Band minimum with Rashba spin–orbit coupling and a Zeeman term, in a square lattice with plane group p4mm

A spin-½ particle in the infinite plane has H = p² + 0.5 p₁σy − 0.5 p₂σx + 0.05 σz + V, where p₁ and p₂ are the components of −i∇ along ∇x and across it (on the side of ∇y), and

V = −0.5 C₁ + 1.5 C₂
C₁ = cos 2x + cos 2y
C₂ = cos 2x cos y + cos x cos 2y

Lengths are in units of a/2π and energies of (2πħ/a)²/2m, for a square of side a. Reciprocal vectors G = (h, j) have integer entries, and |G|² = h² + j². Bound its least energy E₁ over all Bloch vectors.

Bounds are rounded outwards (lower ones down, upper ones up), and squared distances are rounded up. Percentages come from the printed numbers.

Term by term, V ≥ v = −(0.5×2 + 1.5×2) = −4. First bound E₀, the least energy of p² + V, whose eigenfunction is positive and so fully symmetric.

function | t = p² | mean square
f₁ = 1 | 0 | 1
f₂ = cos x + cos y | 1 | 1
f₃ = cos x cos y | 2 | 1/4
f₄ = cos 2x + cos 2y | 4 | 1
f₅ = cos 2x cos y + cos x cos 2y | 5 | 1/2
f₆ = cos 3x cos y + cos x cos 3y | 10 | 1/2
f₇ = cos 3x cos 2y + cos 2x cos 3y | 13 | 1/2
f₈ = cos 4x + cos 4y | 16 | 1
f₉ = cos 4x cos y + cos x cos 4y | 17 | 1/2
f₁₀ = cos 3x cos 3y | 18 | 1/4
f₁₁ = cos 4x cos 2y + cos 2x cos 4y | 20 | 1/2

C₁f₁ = f₄
C₂f₁ = f₅
Vf₁ = −0.5 f₄ + 1.5 f₅
C₁f₅ = (1/2) f₂ + (1/2) f₅ + (1/2) f₇ + (1/2) f₉
C₂f₅ = (1/2) f₁ + (1/2) f₃ + (1/4) f₄ + (1/2) f₆ + (1/4) f₈ + (1/2) f₁₀ + (1/4) f₁₁
Vf₅ = 0.75 f₁ − 0.25 f₂ + 0.75 f₃ + 0.375 f₄ − 0.25 f₅ + 0.75 f₆ − 0.25 f₇ + 0.375 f₈ − 0.25 f₉ + 0.75 f₁₀ + 0.375 f₁₁

Orthogonal to f₁ and f₅, p² + V ≥ t + v ≥ 1 − 4 = −3. So E = −3.019 is a lower bound if the Schur complement of p² + V − E on f₁ and f₅ is nonnegative. Each other function lowers that by at most the product of its couplings over t + v − E, which leaves [[a, b], [b, c]], with
a = 3.019 − 0.25/3.019 ≥ 2.9361
c = 3.8845 − 0.0625/0.019 − 0.140625/1.019 − 0.140625/3.019 − 0.28125/9.019 − 0.03125/12.019 − 0.140625/15.019 − 0.03125/16.019 − 0.140625/17.019 − 0.0703125/19.019 ≥ 0.3533
|b| = |0.75 + 0.1875/3.019| ≤ 0.8122
As a > 0 and ac ≥ b², E₀ ≥ −3.019. From above, f₁ + u f₅ has energy (1.5 u + 2.375 u²)/(1 + 0.5 u²), and u = −0.3 gives E₀ ≤ −0.226. More functions give −0.4594 ≤ E₀ ≤ −0.4593.

Without V the least energy is min [p² − √(0.25 p² + 0.0025)] = −0.0725, so E₁ ≥ −4.073. Multiplying the minimizing spinor plane wave by that eigenfunction gives E₁ ≤ E₀ − 0.0725 ≤ −0.531. Completing squares, H = (p₁ + 0.25σy)² + (p₂ − 0.25σx)² − 0.125 + 0.05σz + V. A gauge field, even a matrix one, can't bring the kinetic energy below that of the spinor's modulus, so this diamagnetic inequality gives E₁ ≥ E₀ − 0.125 − 0.05 ≥ −0.635. Or give a share s of p² to the spin terms and the rest to V, and add the two parts' least energies. These rows include the best of s = 0.1, 0.2, …, 0.9:

s | spin part ≥ | lattice part ≥ | E₁ ≥
0.2 | −0.315 | −0.692 | −1.007
0.4 | −0.161 | −1.039 | −1.200

V's symmetries, with the spin turned to match and time reversed for each reflection, leave 1/8 of the zone, a triangle with corners Γ = (0, 0), X = (1/2, 0) and M = (1/2, 1/2). Keep 354 spinor waves, and use H ≥ p² − 0.5 |p| − 4.05 on the rest, with |p| ≥ |G| − max |k|, in a Schur complement at energy 0.5, to get a lower matrix. Cut the domain into cells, and let μ be the lower matrix's least eigenvalue at k, which is at most the lowest band there. For any point c, μ − |k − c|² is concave in k, so its least value at the corners bounds the whole cell. With rounded entries, eight triangles give E₁ ≥ −0.604:

corners | μ there | c | squared distance to c | least difference
Γ, (1/4, 0), (1/8, 1/8) | −0.587, −0.587, −0.588 | (0.12, 0) | 0.015, 0.017, 0.016 | −0.604
(1/8, 1/8), (1/4, 0), (1/4, 1/4) | −0.588, −0.587, −0.584 | (0.24, 0.12) | 0.014, 0.015, 0.017 | −0.602
(1/4, 0), (3/8, 1/8), (1/4, 1/4) | −0.587, −0.582, −0.584 | (0.25, 0.12) | 0.015, 0.016, 0.017 | −0.602
(1/4, 0), X, (3/8, 1/8) | −0.587, −0.580, −0.582 | (0.36, 0) | 0.013, 0.020, 0.016 | −0.600
(1/4, 1/4), (3/8, 1/8), (1/2, 1/4) | −0.584, −0.582, −0.576 | (0.36, 0.24) | 0.013, 0.014, 0.020 | −0.597
(1/4, 1/4), (1/2, 1/4), (3/8, 3/8) | −0.584, −0.576, −0.574 | (0.36, 0.25) | 0.013, 0.020, 0.016 | −0.597
(3/8, 1/8), X, (1/2, 1/4) | −0.582, −0.580, −0.576 | (0.48, 0.12) | 0.012, 0.015, 0.018 | −0.595
(3/8, 3/8), (1/2, 1/4), M | −0.574, −0.576, −0.568 | (0.49, 0.36) | 0.014, 0.013, 0.020 | −0.589

Ritz's value at about (0.133, 0.133), found by the bisection below, gives E₁ ≤ −0.587548. The slack is the distance to the best upper bound, as a share of E₀ − E₁ ≈ 0.128. Now bisect the worst cell repeatedly, each half keeping its parent's bound if that is better. Here the corner values and distances aren't rounded.

method | E₁ ≥ | slack | time
diamagnetic | −0.635 | 37% | –
sharing, s = 0.2 | −1.007 | 328% | –
one triangle | −0.703 | 90% | 0.1 s
eight triangles | −0.603 | 12% | 2.3 s
30 triangles | −0.5905 | 2.3% | 6.8 s
120 triangles | −0.58774 | 0.15% | 31 s
500 triangles | −0.587549 | 0.00078% | 120 s

So −0.587549 ≤ E₁ ≤ −0.587548. At Γ the band is at least −0.5864, so the minimum isn't there. The spin terms gain between 1.76 and 1.77 times what they do without V. At other couplings:

spin–orbit terms times | E₀ − E₁ | without V | a near-best k
0.5 | [0.067, 0.068] | 0.050 | (0, 0)
1 | [0.128, 0.129] | 0.073 | (0.13, 0.13)
1.5 | [0.259, 0.260] | 0.145 | (0.38, 0.38)